Quantum Max Cut on a graph with 7 vertices and 13 edges

On 7 qubits, hᵢⱼ = (1 − SWAPᵢⱼ)/2 projects on a singlet. Bound the top eigenvalue λ of Σ hᵢⱼ over the 13 edges 1–2, 1–6, 2–3, 2–5, 3–4, 3–6, 3–7, 4–5, 4–6, 4–7, 5–6, 5–7, 6–7.

Bounds are rounded outwards (lower ones down, upper ones up). Percentages come from the printed bounds, and the share of λ that the matching achieves is rounded down.

Any state's score bounds λ from below. A maximum cut, {1,3,5,7} | {2,4,6}, misses 3–7, 4–6, 5–7, and scores 10/2 as a product state. Singlets on the matching 1–6, 3–7, 4–5 leave 1/4 on the other edges, and score 3 + 10/4 = 5.5.

From above, a star of d edges has Σh ≤ (d+1)/2, so the positive parts of 2⟨h⟩ − 1 form a fractional matching. Its dual, yᵢ + yⱼ ≥ 1 with y = 1/2 on every vertex, gives λ ≤ (13 + 3.5)/2 = 8.25.

Squares of Hermitian operators are nonnegative, and expand by h² = h and {hᵢⱼ, hᵢₖ} = (hᵢⱼ + hᵢₖ − hⱼₖ)/2. Images are under the 4 symmetries generated by (4 7) and (3 5).
  (6 − 3h₁₂ − 5h₁₆)² = 36 − 19.5h₁₂ − 27.5h₁₆ − 7.5h₂₆, weight 15
  (2 − (h₁₂ + h₂₃ + h₂₅))² = 4 − 2(h₁₂ + h₂₃ + h₂₅) − 0.5(h₁₃ + h₁₅ + h₃₅), weight 182
  (10 − 4(h₂₃ + h₃₆) − 5(h₃₄ + h₃₇))² = 100 − 36(h₂₃ + h₃₆) − 42.5(h₃₄ + h₃₇) − 10(h₂₄ + h₂₇ + h₄₆ + h₆₇) − 8h₂₆ − 12.5h₄₇, weight 8, 2 images
  (6 − 3(h₃₄ + h₄₅ + h₄₆) − 4h₄₇)² = 36 − 12(h₃₄ + h₄₅ + h₄₆) − 14h₄₇ − 4.5(h₃₅ + h₃₆ + h₅₆) − 6(h₃₇ + h₅₇ + h₆₇), weight 14, 2 images
  (5 − 2(h₁₆ + h₃₆ + h₄₆ + h₅₆ + h₆₇))² = 25 − 8(h₁₆ + h₃₆ + h₄₆ + h₅₆ + h₆₇) − 2(h₁₃ + h₁₄ + h₁₅ + h₁₇ + h₃₄ + h₃₅ + h₃₇ + h₄₅ + h₄₇ + h₅₇), weight 30
The weighted sum is ≥ 0, with constant 15×36 + 182×4 + 2×8×100 + 2×14×36 + 30×25 = 4626. Dropping non-edges, each coefficient of −h should reach 652:
  1–2: 15×19.5 + 182×2 = 656.5
  1–6: 15×27.5 + 30×8 = 652.5
  2–3, 2–5: 182×2 + 8×36 = 652
  3–4, 3–7, 4–5, 5–7: 8×42.5 + 14×12 + 14×6 + 30×2 = 652
  3–6, 5–6: 8×36 + 2×14×4.5 + 30×8 = 654
  4–6, 6–7: 2×8×10 + 14×12 + 14×6 + 30×8 = 652
  4–7: 2×8×12.5 + 2×14×14 + 30×2 = 652
So λ ≤ 4626/652 < 7.0951.

Diagonalization certifies 6.55954 ≤ λ ≤ 6.55955. Measured from the lower end, the stars are 26% off and these squares 8.2%. At level k of a hierarchy, a semidefinite program finds the best sum of squares of degree-k polynomials in Paulis or swaps:
  Pauli level 1 (12 moments): λ ≤ 8.8751, 35% off
  swap level 1 (53 moments): λ ≤ 6.7152, 2.4% off
  Pauli level 2 (53 moments): λ ≤ 6.6651, 1.6% off
  swap level 2 (89 moments, 0.5 s): λ ≤ 6.55955, <0.001% off

Uncertified ⟨h⟩ at swap level 1 (in brackets, the top eigenstate), for one edge of each symmetry class: 0.66 (0.58) on 1–2, 0.77 (0.83) on 1–6, 0.64 (0.66) on 2–3, 0.55 (0.60) on 3–4, 0.46 (0.47) on 3–6, 0.30 (0.26) on 4–6, 0.29 (0.00) on 4–7. The relaxation puts 7.717 on the 21 pairs within {1…7}, where a total spin ≥ 1/2 allows (7 − 1)(7 + 3)/8 = 7.5. That constraint alone gives 6.6170, closing 63% of the gap. Summed before rounding, the relaxation puts 4.006 on 3–4, 3–6, 3–7, 4–5, 4–6, 4–7, 5–6, 5–7, 6–7, whose top eigenvalue is ≈ 4.000. That constraint alone gains almost nothing.

Total spin 7/2 scores 0. For each lower total spin S, the top eigenvalue, and its bound from swap level 1 with ⟨hS²⟩ = S(S+1)⟨h⟩ imposed:
  S = 5/2, irrep [6,1], dimension 7 − 1 = 6: x/2 ≈ 3.243, where x⁴ − 17x³ + 101x² − 243x + 196 = 0; bound 3.244
  S = 3/2, irrep [5,2], dimension 21 − 7 = 14: 5.430; bound 5.445
  S = 1/2, irrep [4,3], dimension 35 − 21 = 14: 6.560; bound 6.610
Only S = 1/2 has a bound reaching λ.

By the printed squares alone, the matching achieves 5.5/7.0951 ≥ 77.5% of λ.